Magnetization curves of an Ising model on the stretched diamond lattice, with J₁, J₂ and J₃

The infinite stretched diamond lattice has sites (0,0,0), (1,1,1), repeated with periods (2,2,0), (2,−2,0) and (2,0,2), with metric R² = x² + y² + 3z². Each site has a spin σ = ±1, and H = Σ J σᵢσⱼ, counting each pair once, with couplings labelled by symmetry class.

class | R² | example | pairs per site
1 | 5 | (0,0,0) to (1,1,1) | 2
2 | 8 | (0,0,0) to (2,2,0) | 2
3 | 13 | (0,0,0) to (−3,1,1) | 4

Bound the least energy per site E₀ at each magnetization M from 0 to 1, for (J₁, J₂, J₃) = (3, 2, −2), (3, 1, 1) and (4, 3, 1).

With spatial averages M = ⟨σ⟩ and C = ⟨σᵢσⱼ⟩, the energy per site is E = 2J₁C₁ + 2J₂C₂ + 4J₃C₃. An inequality that holds in every state of a small cluster can be averaged over all the cluster's symmetry images. That makes it a linear constraint on these moments in any configuration, periodic or not. Below, a, b, c, … are the values on a cluster's sites, in order, and brackets give the classes of their pairs. Coexisting domains of two structures attain the chord between their points (M, E). Kanamori's method proves a chord to be E₀ by writing E minus the chord as a sum of nonnegative terms.

For (3, 2, −2), E = 6C₁ + 4C₂ − 8C₃. A search of periodic cells suggests these structures, with moments (M, C₁, C₂, C₃):
I: σ = −1 only where x + y − z ≡ 0, 5 mod 8 (4-site cell); (0, −1/2, 0, 1/2); E = −7
II: σ = −1 only where y ≡ 0 mod 3 (6-site cell); (1/3, −1/3, −1/3, 1/3); E = −6
III: σ = +1 everywhere; (1, 1, 1, 1); E = 2

On the triangle a (0,0,0), b (2,2,0), c (3,−1,1) [ab in class 2; ac, bc in 3], ⟨(a+b−c)²⟩ = 3 + 2C₂ − 4C₃ ≥ 1, as the sum is odd, so L₁ = 1 + C₂ − 2C₃ ≥ 0.
On the triangle a (0,0,0), b (2,2,0), c (1,1,1) [ac, bc in 1; ab in 2], (a+b+c)² ≥ 1 gives L₂ = 1 + 2C₁ + C₂ ≥ 0.
On the tetrahedron a (0,0,0), b (2,2,0), c (3,−1,1), d (1,1,1) [ad, bd in 1; ab, cd in 2; ac, bc in 3], ⟨(a+b−c+d−1)²⟩ = 5 − 4M + 4C₁ − 4C₃ ≥ 1, so L₃ = 1 − M + C₁ − C₃ ≥ 0.
Chord I–II is exact, as E − (3M − 7) = (5/2)L₁ + (3/2)L₂ + 3L₃ ≥ 0.
On (0,0,0), (2,2,0) [in class 2], L₄ = ⟨(1−a)(1−b)⟩ = 1 − 2M + C₂ ≥ 0.
Chord II–III is exact, as E − (12M − 10) = L₁ + 6L₃ + 3L₄ ≥ 0.

So in a field, with energy E − hM, M = 0 for 0 < h < 3, M = 1/3 for 3 < h < 12 and M = 1 for h > 12. A linear program at fixed M also bounds E₀, starting from the range that the one-site moment leaves each term alone (Fréchet's inequalities). The table gives its bound at the M of I and II as larger clusters are admitted, and the worst gap there, relative to the 7 by which I beats a random arrangement with the same M, which has E = 0.

M | 0 | 1/3 | gap
each term alone (Fréchet) | −18 | −34/3 | 157%
plus L on ≤ 3 sites | −10 | −6 | 43%
plus L on ≤ 4 sites | −7 | −6 | 0

For (3, 1, 1), E = 6C₁ + 2C₂ + 4C₃. The candidates are:
IV: σ = −1 only where x ≡ 1 mod 2 (2-site cell); (0, −1, 1, −1); E = −8
V: σ = −1 only where y ≡ 1 mod 4 (4-site cell); (1/2, 0, 0, 0); E = 0
III: M = 1, E = 12

On (0,0,0), (−3,1,1) [in class 3], L₅ = ⟨(1−a)(1−b)⟩ = 1 − 2M + C₃ ≥ 0.
On (0,0,0), (1,1,1) [in class 1], L₆ = ⟨(1−a)(1−b)⟩ = 1 − 2M + C₁ ≥ 0.
On the sites of L₃, ⟨(a+b+c+d−1)²⟩ = 5 − 8M + 4C₁ + 4C₂ + 4C₃ ≥ 1, so L₇ = 1 − 2M + C₁ + C₂ + C₃ ≥ 0.
Chord IV–V is exact, as E − (16M − 8) = 2L₅ + 4L₆ + 2L₇ ≥ 0.
Chord V–III is exact, as E − (24M − 12) = 2L₄ + 4L₅ + 6L₆ ≥ 0.
So M = 0 for 0 < h < 16, M = 1/2 for 16 < h < 24 and M = 1 for h > 24.

For (4, 3, 1), E = 8C₁ + 6C₂ + 4C₃. The candidates are:
IV: M = 0, E = −6
II: M = 1/3, E = −10/3
V: M = 1/2, E = 0
III: M = 1, E = 18

Chord IV–II is exact, as E − (8M − 6) = 2L₂ + 4L₇ ≥ 0.
Chord II–V is exact, as E − (20M − 10) = 2L₄ + 4L₆ + 4L₇ ≥ 0.
Chord V–III is exact, as E − (36M − 18) = 6L₄ + 4L₅ + 8L₆ ≥ 0.
So M = 0 for 0 < h < 8, M = 1/3 for 8 < h < 20, M = 1/2 for 20 < h < 36 and M = 1 for h > 36. At M = 0 the linear program's bound, with Fréchet's inequalities always kept, drops from −6 to −8 without L₂ and −10 without L₇. No other single L matters there.

The searches whose results were kept took under 0.01 s, with candidate clusters and inequalities already listed.